Pairing of 26 active spin-½ atoms in shells of a 2:1 prolate trap: quasi-spin bounds

Above one frozen level, the model keeps five levels at ε = 0, 1, 2, 3, 4 (in model units), with room for Ω = 1, 3, 3, 6, 6 time-reversed pairs. All 26 spin-½ atoms are paired (seniority 0). With p_j pairs in level j, and S₊ = Σ S_j₊ creating a pair in any state,
H = 2 p₂ + 4 p₃ + 6 p₄ + 8 p₅ − G S₊S₋, G = 0.2.
Bound the lowest energy E in this sector.

Bounds are rounded outwards (lower ones down, upper ones up), and the terms that go into them to the safe side. Gaps come from the printed numbers, unless stated otherwise.

The levels are quasi-spins 1/2, 3/2, 3/2, 3, 3, with S_j₊S_j₋ = p_j(Ω_j − p_j + 1). The Fermi sea p = (1, 3, 3, 6, 0) gives E ≤ 54 − 0.2·(1·1 + 3·1 + 3·1 + 6·1) = 51.4. The total quasi-spin is ≤ 19/2, so its Casimir gives S₊S₋ ≤ 13·7 = 91 and E ≥ 54 − 0.2·91 = 35.8. The state φ that attains 91 fills each level to 13/19, and has energy (13/19)·102 − 18.2 ≤ 51.59.

Schur complement. The state φ draws 13 of 19 places without replacement, so its energy variance is (13·6/18)·[660/19 − (102/19)²] ≤ 25.64. Orthogonal to φ the quasi-spin is ≤ 17/2, so S₊S₋ ≤ 12·6 and H ≥ 54 − 0.2·72 = 39.6. With φ's energy rounded down, the lower root of (51.589 − E)(39.6 − E) = 25.64 gives E ≥ 37.74.

Pair vibrations (RPA). Close the lowest four levels, with 13 pairs and energy 54. Let b = S_j₋/√Ω_j above and S_j₊/√Ω_j below. Then b†b is at most the number of excitations and [b, b†] ≤ 1, so Bogoliubov's sum of squares for true bosons, if stable, still bounds H from below. Give the bosons the coupling 0.072, and bound the other 0.128 of G by the Casimir. The modes solve
1/z + 3/(z − 2) + 3/(z − 4) + 6/(z − 6) + 6/(8 − z) = 1/0.072.
At z = 6.909 the left side is at most 0.1448 + 0.6112 + 1.0313 + 6.6007 + 5.4996 < 1/0.072, so this chemical potential is stable, and the roots below that are ≤ 0.061, 2.192, 4.214 and 6.909. Their shifts from the closed levels give the zero-point energy, so E ≥ 54 − (0.061 − 0) − (2.192 − 2) − (4.214 − 4) − (6.909 − 6) − 0.128·91 ≥ 40.97.

Two-level pieces. Write H as a sum of four pieces, each with one step of the spectrum and a share of G, so that E is at least the sum of their minima. With q pairs above level k, a piece is tridiagonal in q, for two quasi-spins that Perron–Frobenius makes maximal.
k | piece | quasi-spins | q | lowest ≥
1 | 2 q − 0.002 S₊S₋ | 1/2, 9 | 12 to 13 | 23.829
2 | 2 q − 0.018 S₊S₋ | 2, 15/2 | 9 to 13 | 16.755
3 | 2 q − 0.072 S₊S₋ | 7/2, 6 | 6 to 12 | 7.643
4 | 2 q − 0.108 S₊S₋ | 13/2, 3 | 0 to 6 | −3.654
Piece 1 has diagonal (23.83, 25.844) and off-diagonal −0.002·(√78). Shifted by −23.829, its pivots are 0.00100, 1.7 > 0.
Piece 2 has diagonal (16.794, 18.812, 20.902, 23.064, 25.298) and off-diagonal −0.018·(√240, √330, √288, √156). Shifted by −16.755, its pivots are 0.0390, 0.0632, 2.45, 6.27, 8.5 > 0.
Piece 3 has diagonal (8.472, 10.112, 12.04, 14.256, 16.76, 19.552, 22.632) and off-diagonal −0.072·(√294, √480, √540, √480, √330, 12). Shifted by −7.643, its pivots are 0.829, 0.631, 0.451, 0.400, 2.90, 11.3, 15 > 0.
Summing all four, E ≥ 44.57.

Barta. No off-diagonal element of H is positive, so E is at least the least local energy Hψ/ψ of any ψ > 0. With the amplitude Π x_j^p_j on each placement of the 13 pairs, Hψ/ψ = Σ 2ε_j p_j − G[13 + (Σ p_j/x_j)(Σ (Ω_j − p_j) x_j)]. For x = 1, 0.79, 0.62, 0.41, 0.22, the five lowest of the 112 fillings p and the highest are
(1, 3, 3, 6, 0): 54 − 0.2·(13 + 24.271·1.32) ≥ 44.99
(1, 3, 0, 3, 6): 72 − 0.2·(13 + 39.388·3.09) ≥ 45.05
(0, 1, 0, 6, 6): 86 − 0.2·(13 + 43.173·4.44) ≥ 45.06
(1, 0, 0, 6, 6): 84 − 0.2·(13 + 42.907·4.23) ≥ 45.10
(1, 3, 1, 2, 6): 70 − 0.2·(13 + 38.562·2.88) ≥ 45.18
(0, 1, 3, 6, 3): 74 − 0.2·(13 + 34.376·3.24) ≥ 49.12
So E ≥ 44.99.

The projected BCS state (S₁₊ + 0.76 S₂₊ + 0.53 S₃₊ + 0.32 S₄₊ + 0.17 S₅₊)¹³|0⟩/13! has a squared norm of about 3.82×10⁻⁷, the t¹³ coefficient of (1 + t) (1 + 0.5776 t)³ (1 + 0.2809 t)³ (1 + 0.1024 t)⁶ (1 + 0.0289 t)⁶. It has ⟨p⟩ ≈ 0.963, 2.81, 2.63, 4.27, 2.32 and, from unrounded values, Σ 2ε_j⟨p_j⟩ ≤ 60.35296 and ⟨S₊S₋⟩ ≥ 70.78861, so E ≤ 60.35296 − 0.2·70.78861 ≤ 46.1953. Barta's least and greatest local energies Hψ/ψ for a converged ψ > 0 (112 components, 20 ms) give 46.1861 ≤ E ≤ 46.1862, with ⟨p⟩ ≈ 0.963, 2.81, 2.64, 4.30, 2.29. That upper bound is a gain of 5.2138 on the sea, of which this projected state misses 0.17%.

The column G = 0.2 gives the gap from each lower bound above to 46.1862, as a share of that gain. The other two use their own gains, and retuned, unrounded bounds.
method | G = 0.05 | G = 0.2 | G = 0.8 | time
Casimir | 3961% | 199% | 29% | <1 ms
Schur | 4600% | 162% | 7.8% | <1 ms
bosons | 12% | 100% | 19% | 0.1 s
two-level pieces | 88% | 31% | 2.0% | 0.2 s
Barta | 340% | 23% | 0.99% | 50 ms